23 + 12 unequal charges on the sphere S² with the Coulomb repulsion 1/r

35 classical particles lie on the unit sphere in ℝ³: 23 of kind A with charge q = 1 and 12 of kind B with charge q = 2. A pair at chord distance r has the energy qq′ times 1/r. Enclose the lowest total energy E₀.

Bounds are rounded outwards (lower ones down, upper ones up). Unless stated otherwise, gaps come from the printed bounds.

With t = x·y = 1 − r²/2, two unit charges have f(t) = 1/(2 − 2t)^(1/2). The zonal polynomials of S² are P₁ = t, P₂ = (3t² − 1)/2, P₃ = (5t³ − 3t)/2, P₄ = (35t⁴ − 30t² + 3)/8, … By the addition theorem, Σ_ij z_i z_j P_k(t_ij) ≥ 0 for any weights z.

First take z = q. Then any h = Σ c_k P_k ≤ f with c₁, c₂, … ≥ 0 gives E₀ ≥ [2209c₀ − 71h(1)]/2, as Σq = 47 and Σq² = 71. That is the Delsarte–Yudin problem for M = 2209/71 ≈ 31.113 equal particles. If their low multipoles vanished, a particle's partners would have Σ t^j = M⟨t^j⟩ − 1, with the uniform average ⟨t^j⟩, that is −1, 9.3709, −1, 5.2225, −1, 3.4447, … The best h of degree m touches f at the nodes t of their Gauss or Radau rule, with weights w, and proves 35.5 Σ w f. The table skips some m, and uses the unrounded t and w.
m | t (w) | f(t) | lower bound
1 | −0.033 (30.11) | 0.6957 | 743
2 | −1 (7.5), 0.288 (22.61) | 0.5000, 0.8377 | 805.5
3 | −0.594 (14.96), 0.520 (15.16) | 0.5601, 1.021 | 846.5
4 | −1 (3.31), −0.320 (15.28), 0.625 (11.53) | 0.5000, 0.6154, 1.154 | 864.7
5 | −0.786 (8.21), −0.049 (13.19), 0.700 (8.72) | 0.5291, 0.6903, 1.290 | 876.6
9 | −0.955 (1.97), −0.706 (5.79), −0.240 (8.35), 0.311 (8.33), 0.773 (5.68) | 0.5057, 0.5413, 0.6349, 0.8516, 1.486 | 885.98

A single h touches f at the same t for all pairs, whatever their charges. Instead give pairs of the kinds a and b their own h_ab = c_ab + Σ G_k[a, b] P_k ≤ f. If the matrices G_k are positive semidefinite, each multipole term T_k = ½ Σ_ij q_i q_j G_k[a_i, a_j] P_k(t_ij) is nonnegative, and E is a constant plus Σ_pairs qq′(f − h_ab) + Σ T_k. A certificate of degree 4, checked in interval arithmetic, is
h_AA = 0.8519 + 0.612 P₁ + 0.392 P₂ + 0.229 P₃ + 0.097 P₄
h_AB = 0.8499 + 0.593 P₁ + 0.367 P₂ + 0.2 P₃ + 0.076 P₄
h_BB = 0.8461 + 0.576 P₁ + 0.345 P₂ + 0.176 P₃ + 0.06 P₄
The G_k pass an exact positivity test, with determinants 0.00086, 0.00055, 0.00030, 4.4×10⁻⁵. The constant is qq′c_ab for each pair, less ½q² Σ_k G_k[a, a] for each particle:
E₀ ≥ 253 × 0.8519 + 552 × 0.8499 + 264 × 0.8461 − 11.5 × 1.33 − 24 × 1.157 = 864.9829.

Semidefinite programs give the best certificates. The middle columns are the dual optimum's nearest shell with at least 0.05 partners, as t (partners), and are uncertified.
degree | A around A | A around B | B around B | lower bound | seconds
1 | −0.011 (22) | −0.033 (23) | −0.055 (11) | 743 | 0.06
2 | 0.318 (17.06) | 0.288 (16.72) | 0.256 (8.56) | 805.7 | 0.09
4 | 0.665 (9.65) | 0.624 (7.45) | 0.58 (5.05) | 865.2 | 0.2
7 | 0.819 (4.86) | 0.76 (3.85) | 0.693 (3.24) | 886.63 | 0.2
10 | 0.845 (2.5) | 0.778 (5.46) | 0.69 (1.48) | 888.511 | 0.3
16 | 0.843 (2.24) | 0.783 (5.67) | 0.709 (0.91) | 888.709 | 0.5
24 | 0.843 (2.23) | 0.783 (5.66) | 0.707 (0.92) | 888.716 | 1.0

The best of 800 numerical descents (point group C1) has its nearest pairs in these ranges (up to four in a row).
pairs | t (partners) | energy of all such pairs
A around A | 0.87 to 0.79 (2.96), 0.65 to −1 (19.04) | 220.278
A around B | 0.82 to 0.73 (4.33), 0.48 to 0.29 (3.92), 0.18 to −1 (14.75) | 458.656
B around B | 0.72 to 0.64 (2.17), 0.36 to 0.21 (2.67), 0.14 to 0.13 (0.33), 0.03 to 0.01 (0.67) | 210.118
So 888.716 ≤ E₀ ≤ 889.052. Relative to the correlation energy (the 179.9 saved over random positions), the gap is 1.7% with a single h of degree 9, and with matrices 81% at degree 1, 46% at 2, 13% at 4, 1.3% at 7, 0.30% at 10, 0.19% at 16 and 0.19% at 24.

From unrounded values, the last gap comes from f − h on AB pairs (19%), f − h on AA pairs (18%), T₁ (8%), T₁₀ (8%) and other terms, each no larger (47% in all). In the degree-24 certificate, the top eigenvectors of G₁, G₂, …, times the charges, weight a B 1.89, 1.78, 1.65, 1.49, 1.3, 1.07, 0.79, 0.44 times as much as an A, against the charge ratio 2.